An electron in a fourfold-symmetric island with 9 facets

In nm, the crystal is cut out by z ≥ 0, x + y + z ≤ 5 and x + 2z ≤ 6, with their images under x → −x, y → −y and x ↔ y. Bound the lowest eigenvalue λ of the continuum −∇² with hard walls, and the confinement energy 38.1λ/m meV for an effective mass of m = 0.04 electron masses.

Bounds are rounded outwards (lower ones down, upper ones up). Gaps, percentages and energies in meV come from the printed bounds.

facet | copies | corners | area | distance from (0, 0, 3/2) | copies×area/distance
z = 0 | 1 | (0, −5, 0), (5, 0, 0), (0, 5, 0), (−5, 0, 0) | 50 | 3/2 | 100/3
x + y + z = 5 | 4 | (5, 0, 0), (0, 5, 0), (0, 4, 1), (4/3, 4/3, 7/3), (4, 0, 1) | 43√3/6 | 7√3/6 | 172/7
x + 2z = 6 | 4 | (4/3, −4/3, 7/3), (4, 0, 1), (4/3, 4/3, 7/3), (0, 0, 3) | 8√5/3 | 3√5/5 | 160/9

The volume is 25 + 301/9 + 32/3 = 622/9, and a ball of that volume has a lower level (Faber–Krahn), so λ ≥ 1.522. A trial state that is constant on scaled copies of the surface gives λ ≤ π²Σ(area/distance)/(3×volume) ≈ π²×75.683/(3×69.111), at most 3.603.

The section at height z has the area S = 50 − 20z + 2z² for 0 ≤ z ≤ 1, 46 − 12z − 2z² for 1 ≤ z ≤ 7/3 and 144 − 96z + 16z² for 7/3 ≤ z ≤ 3. By Faber–Krahn in the plane it costs at least V = (2.4048255…)²π/S, so the lowest level of −f″ + Vf is a lower bound. With each slab's least V, integrate −f″ + Vf = 1.98f downwards from f(3) = 0:

down to z | largest S | V ≥ | −f′/f
2.8 | 0.6400 | 28.3 | 6.64
2.6 | 2.560 | 7.09 | 3.39
2.4 | 5.760 | 3.15 | 2.17
2.2 | 9.920 | 1.83 | 1.49
2 | 14.00 | 1.29 | 1.04
1.8 | 17.92 | 1.01 | 0.696
1.6 | 21.68 | 0.838 | 0.407
1.4 | 25.28 | 0.718 | 0.138
1.2 | 28.72 | 0.632 | −0.132
1 | 32.00 | 0.567 | −0.432
0.8 | 35.28 | 0.514 | −0.802
0.6 | 38.72 | 0.469 | −1.33
0.4 | 42.32 | 0.429 | −2.26
0.2 | 46.08 | 0.394 | −4.79
0 | 50.00 | 0.363 | −240

With no node, λ ≥ 1.98. Among states even under x → −x and y → −y, Liu's Crouzeix–Raviart bound (9794 faces) puts the first two levels above 2.20 and 4.13. Given the second, Lehmann–Goerisch turns each Ritz upper bound into a lower one, here with polynomials on 58 tetrahedra:

degree | functions | lower | upper | gap/upper | time
2 | 65 | 2.36 | 2.56 | 7.8% | 10 ms
3 | 232 | 2.466 | 2.478 | 0.48% | 30 ms
4 | 566 | 2.4723 | 2.4741 | 0.073% | 60 ms
6 | 1967 | 2.47330 | 2.47361 | 0.013% | 0.4 s

With 2.47330 ≤ λ ≤ 2.47361, the energy is 2355.81 to 2356.12 meV, of which Faber–Krahn proves 62% and the slices 80%. The lowest level that is odd under x → −x lies in [3.8191, 3.8237], by the same method, so it is 1281.5 to 1286.3 meV higher.